A particle in a polyiamond of 33 triangles

▲A ▼B ▲C ▼D ▲E ▼F ·· ·· ·· ·· ··
▼G ▲H ▼I ▲J ▼K ▲L ▼M ▲N ▼O ▲P ▼Q
·· ▼R ▲S ▼T ▲U ▼V ▲W ▼X ▲Y ·· ··
·· ▲Z ▼a ▲b ▼c ▲d ▼e ▲f ·· ·· ··
·· ·· ·· ▼g ·· ·· ·· ·· ·· ·· ··

These equilateral triangles of side 1 are joined along their common edges. Bound the lowest eigenvalue λ₁ of the continuum −∇² with hard walls. Then enclose the next levels.

Bounds are rounded outwards (lower ones down, upper ones up), and the tabulated levels μ are rounded down. Gaps and ratios come from the printed bounds.

The area is 33√3/4, so Faber–Krahn gives λ₁ ≥ 1.271. Along the three lattice directions, chord lengths ℓ are at most (6, 4, 4) in J, K and L; (4, 4, 4) in S, T, U, V, a, b and c; (6, 4, 3) in H and I. Each chord costs at least π²/ℓ², |∇ψ|² is 2/3 of the three squared derivatives' sum, and no triangle, listed or not, has a smaller Σ1/ℓ² than the first, so λ₁ ≥ (2π²/3)(1/36 + 1/16 + 1/16) ≥ 1.005.

Crouzeix–Raviart functions are linear on each triangle and match only at edge midpoints. Their lowest level μ obeys μu = 16u − 4s, where s sums u over the other edges of an edge's two triangles. By Collatz–Wielandt, the largest s/u for any positive u on the 39 inner edges bounds μ from below:

edge | u | s | s/u ≤
AB | 11 | 11 + 27 = 38 | 3.455
AG | 11 | 11 + 29 = 40 | 3.637
BC | 27 | 11 + 32 + 54 = 97 | 3.593
CD | 32 | 27 + 54 + 34 = 115 | 3.594
CI | 54 | 27 + 32 + 55 + 80 = 194 | 3.593
DE | 34 | 32 + 27 + 63 = 122 | 3.589
EF | 27 | 34 + 63 = 97 | 3.593
EK | 63 | 34 + 27 + 87 + 78 = 226 | 3.588
GH | 29 | 11 + 55 + 37 = 103 | 3.552
HI | 55 | 54 + 29 + 37 + 80 = 200 | 3.637
HR | 37 | 29 + 55 + 49 = 133 | 3.595
IJ | 80 | 54 + 55 + 87 + 95 = 291 | 3.638
JK | 87 | 63 + 80 + 95 + 78 = 316 | 3.633
JT | 95 | 80 + 87 + 82 + 96 = 345 | 3.632
KL | 78 | 63 + 87 + 52 + 82 = 284 | 3.642
LM | 52 | 78 + 82 + 29 = 189 | 3.635
LV | 82 | 78 + 52 + 92 + 76 = 298 | 3.635
MN | 29 | 52 + 19 + 34 = 105 | 3.621
NO | 19 | 29 + 34 + 6 = 69 | 3.632
NX | 34 | 29 + 19 + 51 + 24 = 123 | 3.618
OP | 6 | 19 + 2 = 21 | 3.500
PQ | 2 | 6 | 3.000
RS | 49 | 37 + 82 + 57 = 176 | 3.592
ST | 82 | 95 + 49 + 57 + 96 = 297 | 3.622
Sa | 57 | 49 + 82 + 29 + 47 = 207 | 3.632
TU | 96 | 95 + 82 + 92 + 80 = 349 | 3.636
UV | 92 | 82 + 96 + 80 + 76 = 334 | 3.631
Uc | 80 | 96 + 92 + 56 + 47 = 291 | 3.638
VW | 76 | 82 + 92 + 51 + 51 = 276 | 3.632
WX | 51 | 34 + 76 + 51 + 24 = 185 | 3.628
We | 51 | 76 + 51 + 34 + 24 = 185 | 3.628
XY | 24 | 34 + 51 = 85 | 3.542
Za | 29 | 57 + 47 = 104 | 3.587
ab | 47 | 57 + 29 + 56 + 29 = 171 | 3.639
bc | 56 | 80 + 47 + 29 + 47 = 203 | 3.625
bg | 29 | 47 + 56 = 103 | 3.552
cd | 47 | 80 + 56 + 34 = 170 | 3.618
de | 34 | 51 + 47 + 24 = 122 | 3.589
ef | 24 | 51 + 34 = 85 | 3.542

So μ ≥ 16 − 4×142/39 = 56/39, from KL. Liu's bound 1/λ₁ ≤ 1/μ + (0.1893h)² allows for what such functions miss on triangles of side h. With h = 1 it gives λ₁ ≥ 1.365. From above, take a continuous piecewise linear ψ with these values on the lattice with h = 1/2, where dots lie on the wall:

     ·   ·   ·   ·   ·   ·   ·
   ·   3   5   7   6   3   ·
 ·   3   8  11  12   9   ·   ·   ·   ·   ·   ·   ·
   ·   6  12  16  17  13   8   5   2   0   0   ·
     ·   8  15  19  19  15  10   5   ·   ·   ·
       ·   9  16  19  17  13   7   2   ·
         ·   9  14  15  13   8   ·   ·   ·
       ·   3   7   9   8   6   3   ·
     ·   ·   ·   3   ·   ·   ·   ·   ·
               ·   ·
                 ·

With Σψ² = 5096 and Σψψ′ = 13564 over neighbouring pairs, λ₁ ≤ 32(15288 − 13564)/(15288 + 13564) ≤ 1.913. On finer meshes, the same two methods give:

h | edges | μ | lower | upper | gap/upper | time
1/2 | 177 | 1.664 | 1.639 | 1.904 | 14% | 20 ms
1/4 | 750 | 1.725 | 1.718 | 1.813 | 5.2% | 30 ms
1/8 | 3084 | 1.748 | 1.746 | 1.782 | 2.0% | 80 ms
1/16 | 12504 | 1.7576 | 1.757 | 1.771 | 0.79% | 1.6 s (also bounding λ₂ to λ₉)

The finest mesh also proves λ₂ ≥ ρ = 3.58. For a normalized trial state u of energy Λ < ρ and a field σ with div σ = −Λu, let η² = ∫|σ − ∇u|². Lehmann–Goerisch gives 1/λ₁ ≤ 1/Λ + ρη²/(Λ²(ρ − Λ)).

degree | triangles | η² | lower | upper Λ | gap/upper | time
2 | 132 | 0.025 | 1.733 | 1.782 | 2.7% | 30 ms
4 | 132 | 0.0063 | 1.755 | 1.768 | 0.74% | 30 ms
2 | 252, graded | 0.00344 | 1.7603 | 1.76711 | 0.39% | 20 ms
4 | 372, graded | 2.96×10⁻⁵ | 1.764043 | 1.764102 | 0.0033% | 80 ms

With λ₆ ≥ 8.51 and five trial states of degree 4, the matrix form of the same bound gives:

level | Liu, h = 1/16 | lower | upper | upper over λ₁'s
2 | 3.582 | 3.59209 | 3.59223 | 2.04
3 | 4.747 | 4.76863 | 4.76900 | 2.70
4 | 6.413 | 6.44148 | 6.44239 | 3.65
5 | 7.422 | 7.4461 | 7.4472 | 4.22